Raising a lower bound with many small moment matrices: 6 electrons in 5 orbitals of aminocarbene with its C–H3 bond stretched to 2.75 Å

Aminocarbene (CH₃N, SMILES [CH]N), with its C–H3 bond stretched from 1.11 to 2.75 Å. Bond lengths in Å: C–N 1.30. We keep 6 electrons in 5 localized RHF/cc-pVDZ orbitals, and freeze the other 10. Filled in the mean field: 1 = sp(C), 2 = π(C–N), 3 = σ(C–H3). Empty: 4 = σ*(C–H3), 5 = π*(C–N).

Let a_p and b_p remove an up and a down electron from orbital p, and E_pq = a_p†a_q + b_p†b_q. Then H = Σ h_pq E_pq + ½ Σ (pq|rs) (E_pq E_rs − δ_qr E_ps) is defined by these rounded integrals, with h_pq = h_qp and (pq|rs) = (qp|rs) = (rs|pq). Any others are set to zero. That can drop small repulsion integrals, apart from their mean field, which we add to h. With that and the rounding, this H is only a model of the active space. Energies are in millihartree.
h11 = −2440, h22 = −2240, h33 = −1632, h44 = −1968, h55 = −2130, h13 = −40, h14 = −32, h25 = −135, h34 = −374
(11|11) = 648, (11|22) = 339, (11|33) = 283, (11|44) = 458, (11|55) = 522, (22|22) = 569, (22|33) = 221, (22|44) = 325, (22|55) = 454, (33|33) = 390, (33|44) = 358, (33|55) = 266, (44|44) = 460, (44|55) = 424, (55|55) = 554
(12|12) = 15, (13|13) = 24, (14|14) = 70, (15|15) = 85, (23|23) = 2, (24|24) = 6, (25|25) = 110, (34|34) = 144, (35|35) = 6, (45|45) = 19
(11|13) = −9, (11|14) = −6, (11|25) = 103, (11|34) = 150, (22|13) = −3, (22|14) = −7, (22|25) = −91, (22|34) = 91, (33|13) = 15, (33|14) = 25, (33|25) = 28, (33|34) = −65, (44|13) = 8, (44|14) = 17, (44|25) = 60, (44|34) = 60, (55|14) = 3, (55|25) = 49, (55|34) = 135
(12|15) = 33, (12|45) = 2, (13|14) = 40, (14|25) = 4, (14|34) = −3, (15|35) = 3, (15|45) = 5, (23|24) = 3, (23|35) = 3, (23|45) = 5, (24|35) = 5, (24|45) = 8, (25|34) = 27, (35|45) = 11

E₀ is the lowest energy of this finite-basis H for 6 electrons with total spin 0. ⟨H⟩ is linear in the moments γ_pq = ⟨E_pq⟩ and Γ(pq|rs) = ⟨E_pq E_rs⟩ − δ_qr γ_ps, the spin-free one- and two-electron reduced density matrices (RDMs). As H is real, we can take the state to be real, with γ_pq = γ_qp and Γ(pq|rs) = Γ(rs|pq) = Γ(qp|sr). Minimizing ⟨H⟩ over all values of the moments that meet a chosen set of necessary conditions is a semidefinite program, and gives a lower bound (the variational 2-RDM method, or bootstrap).

Our operators are the excitations E_pq, the triplet excitations M_pq = √6 b_p†a_q, the singlet pairs S_pq = b_q a_p + b_p a_q, the triplet pairs T_pq = √6 a_q a_p, the hole pairs S† and T†, and c_p = √2 a_p and c†. The square roots only clear fractions. Averaging a state over all directions of its spin leaves γ and Γ unchanged, so we always do so, for trial states too. Then γ and Γ determine the averages of our operators' products. Normal ordering gives
⟨S_pq†S_rs⟩ = Γ(pr|qs) + Γ(ps|qr)
⟨T_pq†T_rs⟩ = Γ(pr|qs) − Γ(ps|qr)
For holes, add 2δ_pq w_rs + 2δ_rs w_pq − δ_ps w_rq − δ_rq w_ps to each Γ(pq|rs), where w = δ − γ.

The N-representability conditions that we impose are:
- Sum rules, two for the number of electrons and one for the total spin: Σ γ_pp = 6, Σ_r Γ(pq|rr) = 5γ_pq and Σ_r Γ(pr|rq) = −γ_pq.
- Box bounds: 0 ≤ γ_pp ≤ 2, 0 ≤ Γ(pp|qq) ≤ 4, and any other γ is within ±1 and Γ within ±2.
- ⟨A†A⟩ ≥ 0 for each single operator A above.
- The square O†O has ⟨O†O⟩ ≥ 0 for every real combination O of the operators in a chosen basis, so that their moment matrix ⟨A†B⟩ is positive semidefinite. It has a block for each type of operator, and the constant 1 counts as type E. Complete blocks give the P (S, T), Q (S†, T†) and G (E, M) conditions.

This H is small enough to diagonalize, so we do that first. To make a trial state, we take the main kets of the exact lowest state, and optimize and round their amplitudes. This trial state, which we don't normalize, gives an upper bound. In its kets, pq creates the singlet pair a_p†b_q† + a_q†b_p†, and pp creates a_p†b_p†.
ψ = 100|11 22 33⟩ − 37|11 22 44⟩ + 13|11 22 34⟩ − 11|11 33 55⟩ − 10|22 33 55⟩ − 6|22 33 44⟩ − 4|13 22 44⟩ + 4|22 44 55⟩ + 3|11 44 55⟩ + 2|11 23 45⟩ + 2|11 25 44⟩ − 2|22 34 55⟩ − |11 25 34⟩ + |14 22 33⟩
Its energy is U ≈ −7807.991, and its correlation energy, counted from its first ket, is 81. The orbitals hold 1.97, 1.98, 1.73, 0.27 and 0.05 electrons. By the gap we mean U minus the lower bound, and by a gain or loss a rise or fall of the lower bound. We also solve with complete blocks beforehand, and use that bound and E₀ to judge our progress and decide when to stop.

We start with these operators in the basis:
Complete blocks: E, M
The bound is then −7849.4.

Small matrices are cheaper than large ones, so instead of enlarging that basis we now choose small sets of operators of one type, and require each set's own moment matrix to be positive semidefinite. Sets may overlap. A step can start a new set, extend one, or merge two, and its cost is the number of new entries below the diagonal. At each step we look for moves that would rule out the current minimizer, and shortlist them by cheap estimates that use ψ. We try each candidate by solving again, and keep the one that gains most for its cost. Those that we show or work through are picked afterwards: the best of each sort of move, and a random sample of the others. Choices are made before rounding, and ties or very near ties are broken arbitrarily. Gains, losses and computed bounds follow from the rounded gaps, so a very small gain or loss shows as zero. Moments, matrix entries, weights and other diagnostics are each rounded from unrounded values, so they can disagree in the last digits, or show as zero when small. Numbers are computed in floating point unless they are called proved. Proved bounds are rounded outwards, and the windows between them come from the printed numbers, as do percentages. By the minimizer we mean the optimal moments, taken near their analytic centre if they aren't unique.

Steps 1 to 6, showing only what we keep:
step | gap | choice | cost | gain
1 | 41.4 | start {S22†, S55†} | 1 | 5.4
2 | 36.0 | start {S11†, S44†, S55†} | 3 | 10.3
3 | 25.66 | add S34† to {S11†, S44†, S55†} | 3 | 7.41
4 | 18.25 | add S33† to {S11†, S34†, S44†, S55†} | 4 | 7.98
5 | 10.27 | add S11† to {S22†, S55†} | 2 | 2.30
6 | 7.97 | add S25† to {S11†, S22†, S55†} | 3 | 0.78

The dual solution is a certificate: it writes ⟨H⟩ as the bound plus nonnegative terms, such as weighted squares. A term's slack is its value in ψ, so the slacks add up to the gap and show where the bound, or ψ, falls short. In a tight certificate, an operator's square can therefore have a large weight only if the operator nearly annihilates ψ. A certificate's split into squares isn't unique, so squares that we quote in different places can come from different splits.

Step 7. The gap is 7.19. We try 18 candidates, and show 7.
Terms with most slack, taking at most one from each block: the square of E25 + 0.68 E34 + 0.45 E11 − 0.71 + … with weight 98 has 1.3; the square of S11† + 0.19 S33† + 0.17 S44† + 0.12 S55† + … with weight 119 has 0.8.
candidate | a violated O | ⟨O†O⟩ | in ψ | cost | gain
merge {S11†, S33†, S34†, S44†, S55†} and {S11†, S22†, S25†, S55†} | S22† + 0.9 S11† − 0.4 S33† + 0.2 S25† + 0.2 S55† | −0.077 | 0.035 | 6 | 1.08
add S13† to {S11†, S33†, S34†, S44†, S55†} | S13† + 0.9 S11† + 0.13 S55† | −0.013 | 0.0089 | 5 | 0.18
add S44† to {S11†, S22†, S25†, S55†} | S22† + 0.9 S11† + 0.2 S55† + 0.1 S44† | −0.059 | 0.010 | 4 | 0.87
start {S13†, S22†, S55†} | S22† + 0.9 S13† + 0.2 S55† | −0.049 | 0.044 | 3 | 0.14
start {S23†, S35†} | S23† − 0.1 S35† | −0.0045 | 0.0045 | 1 | 0.10
start {S23†, S45†} | S23† + 0.1 S45† | −0.012 | 0.0070 | 1 | 0.27
start {T25†, T34†} | T25† + T34† | −0.018 | 0.0040 | 1 | 0.03
We start {S23†, S45†}.

Step 8. The gap is 6.92. We try 18 candidates, and show 5.
Slack in each block or other part of the certificate, leaving out any that rounds to zero: single operators 0.1, E 3.8, M 1.7, S† 1.3.
candidate | a violated O | ⟨O†O⟩ | in ψ | cost | gain
merge {S11†, S33†, S34†, S44†, S55†} and {S11†, S22†, S25†, S55†} | S22† + 0.8 S11† + 0.2 S44† + 0.2 S55† + 0.1 S25† | −0.076 | 0.084 | 6 | 1.08
add S25† to {S11†, S33†, S34†, S44†, S55†} | S34† + 0.8 S25† − 0.3 S33† | −0.017 | 0.0055 | 5 | 0.49
add S33† to {S11†, S22†, S25†, S55†} | S22† + 0.9 S11† − 0.4 S33† + 0.2 S55† | −0.065 | 0.034 | 4 | 0.54
add S44† to {S11†, S22†, S25†, S55†} | S22† + 0.8 S11† + 0.2 S44† + 0.2 S55† | −0.075 | 0.084 | 4 | 0.99
start {T13†, T34†} | T34† − 0.5 T13† | −0.012 | 0.0045 | 1 | 0.09
We add S44† to {S11†, S22†, S25†, S55†}.

Step 9. The gap is 5.93. We try 18 candidates, and show 6.
The minimizer has γ55 = 0.055 (0.045 in ψ). For A = T25† and B = T13†,
⟨A†A⟩ = 6 − 3γ22 − 3γ55 + Γ(22|55) − Γ(25|52) = 0
⟨A†B⟩ = Γ(12|35) − Γ(15|32) = −0.0101, ⟨B†B⟩ = 6 − 3γ11 − 3γ33 + Γ(11|33) − Γ(13|31) = 0.039
So O = A + 0.2B has ⟨O†O⟩ = −0.0025, against 0.0024 in ψ.
candidate | a violated O | ⟨O†O⟩ | in ψ | cost | gain
merge {S11†, S33†, S34†, S44†, S55†} and {S11†, S22†, S25†, S44†, S55†} | S33† − 0.7 S22† + 0.4 S44† − 0.1 S25† | −0.077 | 0.027 | 4 | 0.09
add S12† to {S23†, S45†} | S23† − 0.6 S12† + 0.1 S45† | −0.0074 | 0.0070 | 2 | 0.08
add S24† to {S23†, S45†} | S23† − 0.3 S24† + 0.07 S45† | −0.0024 | 0.0053 | 2 | 0.04
add S35† to {S23†, S45†} | S23† − 0.1 S35† + 0.07 S45† | −0.0023 | 0.0033 | 2 | 0.09
start {S11, S22, S55} | S55 + 0.1 S11 + 0.1 S22 | −0.021 | 0.0040 | 3 | 0.15
start {T13†, T25†} | T25† + 0.2 T13† | −0.0025 | 0.0024 | 1 | 0.03
We start {S11, S22, S55}.

Step 10. The gap is 5.78. We try 19 candidates, and show 8.
The minimizer has Γ(22|33) = 3.396 (3.426 in ψ) and Γ(25|33) = 0.04 (−0.01 in ψ; coefficient 56 in ⟨H⟩, counting every term with this moment). For A = S23†, B = S35† and C = S45†,
⟨A†A⟩ = 2 − γ22 − γ33 + Γ(22|33) + Γ(23|32) = 0.0108
⟨A†B⟩ = −γ25 + Γ(23|35) + Γ(25|33) = 0.037, ⟨B†B⟩ = 2 − γ33 − γ55 + Γ(33|55) + Γ(35|53) = 0.26
⟨A†C⟩ = Γ(24|35) + Γ(25|34) = −0.135, ⟨B†C⟩ = −γ34 + Γ(34|55) + Γ(35|54) = −0.13, ⟨C†C⟩ = 2 − γ44 − γ55 + Γ(44|55) + Γ(45|54) = 1.69
So O = A − 0.1B + 0.07C has ⟨O†O⟩ = −0.0028, against 0.0033 in ψ.
candidate | a violated O | ⟨O†O⟩ | in ψ | cost | gain
merge {S11†, S33†, S34†, S44†, S55†} and {S11†, S22†, S25†, S44†, S55†} | S33† − 0.8 S22† + 0.4 S44† − 0.04 S25† | −0.12 | 0.034 | 4 | 0.13
add S22† to {S11†, S33†, S34†, S44†, S55†} | S33† − 0.8 S22† + 0.4 S44† | −0.12 | 0.034 | 5 | 0.08
add S12† to {S23†, S45†} | S23† − 0.6 S12† + 0.1 S45† | −0.0063 | 0.0070 | 2 | 0.05
add S35† to {S23†, S45†} | S23† − 0.1 S35† + 0.07 S45† | −0.0028 | 0.0033 | 2 | 0.11
add S14† to {S11†, S22†, S25†, S44†, S55†} | S22† + 0.9 S14† + 0.1 S55† | −0.031 | 0.015 | 5 | 0.13
start {S12†, S15†, S24†} | S15† + 0.8 S12† − 0.7 S24† | −0.017 | 0.018 | 3 | 0.10
start {S22†, S33†, S34†} | S34† + 0.8 S22† − 0.4 S33† | −0.071 | 0.030 | 3 | 0.05
start {T13†, T34†} | T34† − 0.4 T13† | −0.0085 | 0.0036 | 1 | 0.07
We start {T13†, T34†}.

Step 11. The gap is 5.71. We try 18 candidates, and show 6.
The minimizer has Γ(22|33) = 3.394 (3.426 in ψ) and Γ(25|33) = 0.04 (−0.01 in ψ; coefficient 56 in ⟨H⟩). For A = S23†, B = S35† and C = S45†,
⟨A†A⟩ = 2 − γ22 − γ33 + Γ(22|33) + Γ(23|32) = 0.0106
⟨A†B⟩ = −γ25 + Γ(23|35) + Γ(25|33) = 0.037, ⟨B†B⟩ = 2 − γ33 − γ55 + Γ(33|55) + Γ(35|53) = 0.26
⟨A†C⟩ = Γ(24|35) + Γ(25|34) = −0.134, ⟨B†C⟩ = −γ34 + Γ(34|55) + Γ(35|54) = −0.13, ⟨C†C⟩ = 2 − γ44 − γ55 + Γ(44|55) + Γ(45|54) = 1.69
So O = A − 0.1B + 0.07C has ⟨O†O⟩ = −0.0029, against 0.0033 in ψ.
candidate | a violated O | ⟨O†O⟩ | in ψ | cost | gain
merge {S11†, S33†, S34†, S44†, S55†} and {S11†, S22†, S25†, S44†, S55†} | S33† − 0.8 S22† + 0.4 S44† − 0.04 S25† | −0.10 | 0.034 | 4 | 0.12
add S13 to {S11, S22, S55} | S55 + 0.1 S11 + 0.1 S13 + 0.1 S22 | −0.010 | 0.021 | 3 | 0.08
add S44 to {S11, S22, S55} | S55 + 0.3 S44 + 0.1 S11 + 0.1 S22 | −0.038 | 0.048 | 3 | 0.20
add S15† to {S23†, S45†} | S23† + 0.7 S15† + 0.1 S45† | −0.0077 | 0.0072 | 2 | 0.08
add S35† to {S23†, S45†} | S23† − 0.1 S35† + 0.07 S45† | −0.0029 | 0.0033 | 2 | 0.12
start {S12†, S15†, S24†} | S15† + 0.8 S12† − 0.7 S24† | −0.020 | 0.018 | 3 | 0.15
We add S44 to {S11, S22, S55}.

Step 12. The gap is 5.51. We try 20 candidates, and show 8.
candidate | a violated O | ⟨O†O⟩ | in ψ | cost | gain
merge {S11†, S33†, S34†, S44†, S55†} and {S11†, S22†, S25†, S44†, S55†} | S33† − 0.7 S22† + 0.4 S44† − 0.2 S25† | −0.069 | 0.027 | 4 | 0.20
add S14 to {S11, S22, S44, S55} | S55 + 0.2 S14 + 0.1 S11 + 0.1 S22 | −0.0057 | 0.014 | 4 | 0.08
add S33 to {S11, S22, S44, S55} | S44 + 0.9 S55 + 0.4 S33 + 0.2 S11 | −0.055 | 0.076 | 4 | 0.20
add S34 to {S11, S22, S44, S55} | S34 + 0.9 S55 + 0.4 S44 + 0.1 S11 | −0.11 | 0.048 | 4 | 0.31
add S13† to {S11†, S22†, S25†, S44†, S55†} | S22† + 0.7 S13† + 0.14 S55† | −0.035 | 0.011 | 5 | 0.22
add S14† to {S11†, S22†, S25†, S44†, S55†} | S22† + 0.9 S14† + 0.1 S55† | −0.030 | 0.015 | 5 | 0.12
start {S34, S44, S55} | S34 + 0.7 S55 + 0.3 S44 | −0.055 | 0.059 | 3 | 0.06
start {T13†, T25†} | T25† + 0.2 T13† | −0.0033 | 0.0024 | 1 | 0.06
We add S34 to {S11, S22, S44, S55}.

Step 13. The gap is 5.20. We try 18 candidates, and show 8.
Terms with most slack: the square of E25 + 0.63 E34 + 0.5 E11 − 0.91 + … with weight 100 has 1.3; the square of M21 + 0.94 M12 − 0.49 M15 + 0.11 M32 + … with weight 11 has 0.36; the square of S11† + 0.43 S33† + 0.25 S44† + 0.12 S55† + … with weight 58 has 0.33.
The minimizer has Γ(14|22) = 0.09 (0.05 in ψ; coefficient −14 in ⟨H⟩) and Γ(12|51) = −0.006 (0.020 in ψ; coefficient 66 in ⟨H⟩). For A = S15†, B = S12† and C = S24†,
⟨A†A⟩ = 2 − γ11 − γ55 + Γ(11|55) + Γ(15|51) = 0.005
⟨A†B⟩ = −γ25 + Γ(11|25) + Γ(12|51) = −0.007, ⟨B†B⟩ = 2 − γ11 − γ22 + Γ(11|22) + Γ(12|21) = 0.012
⟨A†C⟩ = Γ(12|54) + Γ(14|52) = 0.011, ⟨B†C⟩ = −γ14 + Γ(12|24) + Γ(14|22) = 0.012, ⟨C†C⟩ = 2 − γ22 − γ44 + Γ(22|44) + Γ(24|42) = 0.017
So O = A + 0.8B − 0.8C has ⟨O†O⟩ = −0.021, against 0.021 in ψ.
candidate | a violated O | ⟨O†O⟩ | in ψ | cost | gain
merge {S11†, S33†, S34†, S44†, S55†} and {S11†, S22†, S25†, S44†, S55†} | S33† − 0.7 S22† + 0.4 S44† + 0.2 S25† | −0.077 | 0.028 | 4 | 0.09
add S13† to {S11†, S33†, S34†, S44†, S55†} | S13† + 0.9 S11† + 0.14 S55† | −0.016 | 0.012 | 5 | 0.18
add S14† to {S11†, S33†, S34†, S44†, S55†} | S11† + 0.7 S14† + 0.13 S55† + 0.1 S44† | −0.010 | 0.016 | 5 | 0.08
add S12† to {S23†, S45†} | S23† − 0.5 S12† + 0.1 S45† | −0.0059 | 0.0070 | 2 | 0.05
add S35† to {S23†, S45†} | S23† − 0.1 S35† + 0.08 S45† | −0.0027 | 0.0045 | 2 | 0.12
add S33† to {S11†, S22†, S25†, S44†, S55†} | S33† − 0.8 S22† + 0.4 S44† | −0.079 | 0.034 | 5 | 0.03
start {S12†, S15†, S24†} | S15† + 0.8 S12† − 0.8 S24† | −0.021 | 0.021 | 3 | 0.09
start {T13†, T25†} | T25† + 0.3 T13† | −0.0051 | 0.0029 | 1 | 0.05
We add S35† to {S23†, S45†}.

Step 14. The gap is 5.08. We try 18 candidates, and show 8.
Slack by part: single operators 0.1, E 3.1, M 0.8, S 0.1, S† 0.9, T† 0.1.
The minimizer has Γ(12|32) = −0.009 (0.000 in ψ; coefficient 0 in ⟨H⟩) and Γ(15|35) = −0.08 (0.00 in ψ; coefficient 6 in ⟨H⟩). For A = S22†, B = S13† and C = S55†,
⟨A†A⟩ = 4 − 4γ22 + 2Γ(22|22) = 0.053
⟨A†B⟩ = 2Γ(12|32) = −0.019, ⟨B†B⟩ = 2 − γ11 − γ33 + Γ(11|33) + Γ(13|31) = 0.025
⟨A†C⟩ = 2Γ(25|25) = −0.44, ⟨B†C⟩ = 2Γ(15|35) = −0.15, ⟨C†C⟩ = 4 − 4γ55 + 2Γ(55|55) = 3.87
So O = A + 0.8B + 0.1C has ⟨O†O⟩ = −0.035, against 0.0066 in ψ.
candidate | a violated O | ⟨O†O⟩ | in ψ | cost | gain
merge {S11†, S33†, S34†, S44†, S55†} and {S11†, S22†, S25†, S44†, S55†} | S33† − 0.8 S22† + 0.4 S44† + 0.2 S25† | −0.091 | 0.035 | 4 | 0.12
add S13 to {S11, S22, S34, S44, S55} | S55 + 0.1 S11 + 0.1 S13 + 0.1 S22 | −0.0047 | 0.021 | 5 | 0.06
add S14 to {S11, S22, S34, S44, S55} | S55 + 0.3 S14 + 0.1 S11 + 0.1 S22 | −0.015 | 0.027 | 5 | 0.14
add S13† to {S11†, S33†, S34†, S44†, S55†} | S13† + 0.9 S11† + 0.14 S55† | −0.016 | 0.012 | 5 | 0.18
add S13† to {S11†, S22†, S25†, S44†, S55†} | S22† + 0.8 S13† + 0.1 S55† | −0.035 | 0.0066 | 5 | 0.27
add S12† to {S23†, S35†, S45†} | S23† − 0.6 S12† + 0.1 S45† | −0.0042 | 0.0070 | 3 | 0.03
start {S13†, S22†, S55†} | S22† + 0.8 S13† + 0.1 S55† | −0.035 | 0.0066 | 3 | 0.10
start {T13†, T25†} | T25† + 0.3 T13† | −0.0043 | 0.0029 | 1 | 0.05
We add S13† to {S11†, S22†, S25†, S44†, S55†}.

Step 15. The gap is 4.81. We try 18 candidates, and show 7.
candidate | a violated O | ⟨O†O⟩ | in ψ | cost | gain
add S24† to {S23†, S35†, S45†} | S23† − 0.4 S24† − 0.1 S35† + 0.07 S45† | −0.0033 | 0.0063 | 3 | 0.04
add S14† to {S11†, S13†, S22†, S25†, S44†, S55†} | S22† + 0.9 S14† + 0.1 S55† | −0.047 | 0.015 | 6 | 0.35
start {S14†, S22†, S55†} | S22† + 0.9 S14† + 0.1 S55† | −0.047 | 0.015 | 3 | 0.22
start {S14†, S33†, S44†} | S33† + 0.8 S14† + 0.4 S44† | −0.0080 | 0.016 | 3 | 0.02
start {S15†, S23†, S45†} | S23† + 0.9 S15† + 0.1 S45† | −0.011 | 0.0089 | 3 | 0.04
start {S15†, S24†} | S15† − 0.7 S24† | −0.0039 | 0.018 | 1 | 0.00
start {T13†, T25†} | T25† + 0.3 T13† | −0.0037 | 0.0029 | 1 | 0.03
We start {S14†, S22†, S55†}.

Step 16. The gap is 4.59. We try 18 candidates, and show 7.
The minimizer has γ55 = 0.059 (0.045 in ψ). For A = T25† and B = T13†,
⟨A†A⟩ = 6 − 3γ22 − 3γ55 + Γ(22|55) − Γ(25|52) = 0
⟨A†B⟩ = Γ(12|35) − Γ(15|32) = −0.0106, ⟨B†B⟩ = 6 − 3γ11 − 3γ33 + Γ(11|33) − Γ(13|31) = 0.021
So O = A + 0.4B has ⟨O†O⟩ = −0.0051, against 0.0036 in ψ.
candidate | a violated O | ⟨O†O⟩ | in ψ | cost | gain
merge {S11†, S33†, S34†, S44†, S55†} and {S11†, S13†, S22†, S25†, S44†, S55†} | S22† + 0.9 S34† − 0.8 S11† − 0.1 S13† − 0.1 S25† | −0.060 | 0.025 | 6 | 0.23
merge {S11†, S33†, S34†, S44†, S55†} and {S14†, S22†, S55†} | S22† + 0.9 S34† − 0.8 S11† − 0.03 S14† | −0.059 | 0.024 | 8 | 0.28
add S33 to {S11, S22, S34, S44, S55} | S55 + 0.7 S44 + 0.3 S33 + 0.15 S11 + 0.1 S22 | −0.049 | 0.021 | 5 | 0.10
add S14† to {S11†, S33†, S34†, S44†, S55†} | S33† + 0.7 S14† + 0.4 S44† | −0.0066 | 0.014 | 5 | 0.18
start {S15†, S23†, S45†} | S23† + 0.8 S15† + 0.1 S45† | −0.0073 | 0.0079 | 3 | 0.03
start {S22†, S34†, S44†} | S34† + 0.6 S22† + 0.1 S44† | −0.029 | 0.022 | 3 | 0.03
start {T13†, T25†} | T25† + 0.4 T13† | −0.0051 | 0.0036 | 1 | 0.03
We merge {S11†, S33†, S34†, S44†, S55†} and {S11†, S13†, S22†, S25†, S44†, S55†}.

We stop here, because the gap meets our target of 4.53. We did try 18 more candidates, which would have gained up to 0.31, but we leave them out. We end with 5 sets and 45 entries, for which the bound is −7812.35 and the gap is 4.36:
set | loss if removed
S11, S22, S34, S44, S55 | 0.82
S23†, S35†, S45† | 0.57
S14†, S22†, S55† | 0.37
S11†, S13†, S22†, S25†, S33†, S34†, S44†, S55† | 26.7
T13†, T34† | 0.17
Merging all the sets of each type would take 77 entries and leave a gap of 4.05.

Completing every block, which gives all of P, Q and G, would leave a gap of 3.79. Adding the T1 and T2 conditions as well, ⟨O†O + OO†⟩ ≥ 0 for every cubic O, would leave 0.591.

The sum-of-squares certificate for the conditions that we chose, rounded to rational numbers and verified in exact arithmetic, proves E₀ ≥ −7812.36. These are some of its main squares:
weight | operator | slack
159 | E25 + 0.22 E11 + 0.14 E34 − 0.39 + … | 0.91
144 | S11† + 0.16 S22† + 0.15 S34† + 0.13 S55† + … | 0.54
106 | M11 − 0.25 M34 − 0.16 M25 + 0.13 M44 + … | 0.08
85 | S22† − 0.81 S25† + 0.11 S55† + 0.04 S13† + … | 0.04
73 | E34 − 0.51 E33 + 0.38 E43 + 0.35 E55 + … | 0.79
58 | S33† − 0.99 S34† + 0.25 S44† + 0.06 S13† + … | 0.06
Since E25 puts an electron into the nearly full π(C–N), it nearly annihilates ψ, and its square averages to only 0.026 there.
To see why S11† and S55† go together, note that S11†|22 33 55⟩ = S55†|11 22 33⟩. These kets have amplitudes −10 and 100 in ψ, so they cancel in S11† + 0.1 S55†. Its square averages to 0.013 in ψ, against 0.053 for S11† alone.
Since M25 puts an electron into the nearly full π(C–N), it nearly annihilates ψ, and its square averages to only 0.067 there.

With the trial state, we have proved −7812.36 ≤ E₀ ≤ −7807.99, a window of 4.37, or 5.4% of ψ's correlation energy. Our earlier diagonalization gave E₀ ≈ −7808.54, so the lower bound is off by 3.82 and the upper by 0.55.